Certifying the spin gap of an acyclic C₁₂H₁₄ non-Kekulé diradical in the Pariser–Parr–Pople model

The molecule is C₁₂H₁₄, with the SMILES [CH2]C(=C)C=CC(=C)C([CH2])=CC=C. Its 12 carbons, numbered in that order, have one π orbital each, and the 11 bonds are 1–2–3, 4–5–6–7, 8–9, 10–11–12, 2–4, 6–8 and 8–10. The Hamiltonian is H = −t Σ hᵢⱼ + U Σ nᵢ↑nᵢ↓ + Σ Vᵢⱼ(nᵢ − 1)(nⱼ − 1), where hᵢⱼ = Σσ (c†ᵢσ cⱼσ + h.c.) hops along a bond. Here t = 2.4 eV and U = 8 eV. The geometry is idealized as flat, with bonds of 1.4 Å and 120° angles; 1–2–4–5, 2–4–5–6, 4–5–6–8, 5–6–8–10, 6–8–10–11 and 8–10–11–12 are trans. The last sum has each pair of atoms once. At r Å apart, Vᵢⱼ is the screened form U/(2√(1 + 0.6117r²)) rounded to 0.01 eV, which at the shortest distances gives 2.70 eV at 1.40 Å, 1.87 eV at 2.42 Å and 1.66 eV at 2.80 Å.

For 12 π electrons in this finite lattice model, E(S) is the lowest energy with total spin S. Which spin lies lowest, and by how much?

Bounds are rounded outwards (lower ones down, upper ones up). Gaps and ratios come from the rounded numbers.

The Hückel levels are ±5.154, ±4.368, ±3.394, ±2.205, ±1.158 and 0 (twice) eV, so 12 free electrons leave an open shell, with two in the two orbitals at 0 eV. That level is spanned by |1⟩ − |3⟩ and |9⟩ − |10⟩ + |12⟩, which share no atom. Atoms 1, 3, 4, 6, 9, 10 and 12 form one sublattice, against five in the other, so Ovchinnikov's rule suggests S = 1. The table has the first four of the seven possible spins.

S | multiplets | free electrons | E(S) ≤ (Lanczos vector)
0 | 226,512 | −32.56 | −20.4109
1 | 382,239 | −32.56 | −20.4289
2 | 196,625 | −30.24 | −19.0590
3 | 44,044 | −25.83 | −16.2772

The trial states suggest Δ = E(0) − E(1) ≈ 0.0180 eV, but a positive lower bound on Δ needs a lower bound on E(0) above −20.4289 eV. We minimize ⟨H⟩ over moments for which ⟨A†B⟩ is a positive semidefinite matrix, and verify the dual solution in interval arithmetic. The sector enters as ⟨A†Z⟩ = 0 for Z = Σnᵢ − 12 and the total Sᶻ − S and S⁺, which annihilate a multiplet's top state. Moments are averaged over particle–hole conjugation. Rung 0 draws A and B from 1, cᵢσ, nᵢ, nᵢ↑nᵢ↓, cᵢ↑cᵢ↓ and the spins Sᵢ, and each later rung adds a family, all together with adjoints, spin-rotated images and i ↔ j.

rung | added | moments | seconds | E(0) ≥ | E(1) ≥ | Δ ≥ | Δ ≤
0 | – | 311 and 552 | 0.3 | −32.5565 | −32.5565 | −12.1276 | 12.1456
1 | nᵢ↓cᵢ↑ on the 12 atoms | 408 and 750 | 0.6 | −23.1704 | −22.6967 | −2.7415 | 2.2858
2 | c†ᵢσ cⱼσ′ and cᵢσ cⱼσ′ on the 11 bonds | 809 and 1730 | 4.6 | −21.8512 | −21.5330 | −1.4223 | 1.1221
3 | Sᶻᵢcⱼ↑ + S⁻ᵢcⱼ↓ on the 11 bonds | 1113 and 2338 | 8.8 | −21.0594 | −20.9133 | −0.6305 | 0.5024
4 | nᵢcⱼ↑ on the 11 bonds | 1585 and 3295 | 24 | −20.9801 | −20.8389 | −0.5512 | 0.4280

No rung proves Δ > 0: the last leaves 0.5692 eV between the bounds on E(0), which is 32 times the expected gap. The differences of each rung's two lower bounds, −0.4737, −0.3182, −0.1461 and −0.1412 eV from rung 1 on, are only estimates, and rungs 1, 2, 3 and 4 have the sign opposite to the trial states'.

Fixing Sᶻ = 0 alone could never prove this order, since the triplet has such a component too. At rung 2 the bound with no condition on the spin is −21.8654 eV, against −21.8512 eV for S = 0.

Some uncertified moments at rung 4, beside the trial states', are:

moment | S = 0, optimum | S = 0, trial | S = 1, optimum | S = 1, trial
⟨Sᶻ₁⟩ | 0.000 | 0.000 | 0.271 | 0.299
⟨Sᶻ₂⟩ | 0.000 | 0.000 | −0.060 | −0.078
⟨Sᶻ₃⟩ | 0.000 | 0.000 | 0.270 | 0.297
⟨Sᶻ₄⟩ | 0.000 | 0.000 | 0.042 | 0.049
⟨Sᶻ₅⟩ | 0.000 | 0.000 | −0.017 | −0.048
⟨Sᶻ₆⟩ | 0.000 | 0.000 | 0.017 | 0.034
⟨Sᶻ₇⟩ | 0.000 | 0.000 | 0.008 | −0.066
⟨Sᶻ₈⟩ | 0.000 | 0.000 | −0.043 | −0.070
⟨h₁₂⟩ | 1.139 | 1.171 | 1.142 | 1.167
⟨h₂₃⟩ | 1.140 | 1.176 | 1.144 | 1.172
⟨h₂₄⟩ | 0.851 | 0.728 | 0.830 | 0.741
⟨h₄₅⟩ | 1.428 | 1.506 | 1.418 | 1.496
⟨h₅₆⟩ | 0.861 | 0.775 | 0.876 | 0.787
⟨h₆₇⟩ | 1.414 | 1.497 | 1.386 | 1.479
⟨h₆₈⟩ | 0.747 | 0.661 | 0.747 | 0.674
⟨h₈₉⟩ | 1.265 | 1.336 | 1.270 | 1.326
electrons per orbital at −2.205 | 1.859 | 1.848 | 1.853 | 1.849
electrons per orbital at −1.158 | 1.750 | 1.785 | 1.706 | 1.769
electrons per orbital at 0.000 | 1.000 | 1.000 | 1.000 | 1.000
electrons per orbital at 1.158 | 0.250 | 0.215 | 0.293 | 0.231

For the plain Hubbard model on the same graph, in units of t, the first rungs give these lower bounds on Δ.

model | E(1) ≤ | E(0) ≤ | difference | rung 1 | rung 2 | rung 3
Hubbard, U = 1t | −11.027 | −11.025 | 0.002 | −0.334 | −0.285 | −0.106
Hubbard, U = 2t | −8.986 | −8.980 | 0.006 | −0.680 | −0.554 | −0.217
Hubbard, U = 4t | −6.182 | −6.169 | 0.013 | −1.110 | −0.846 | −0.356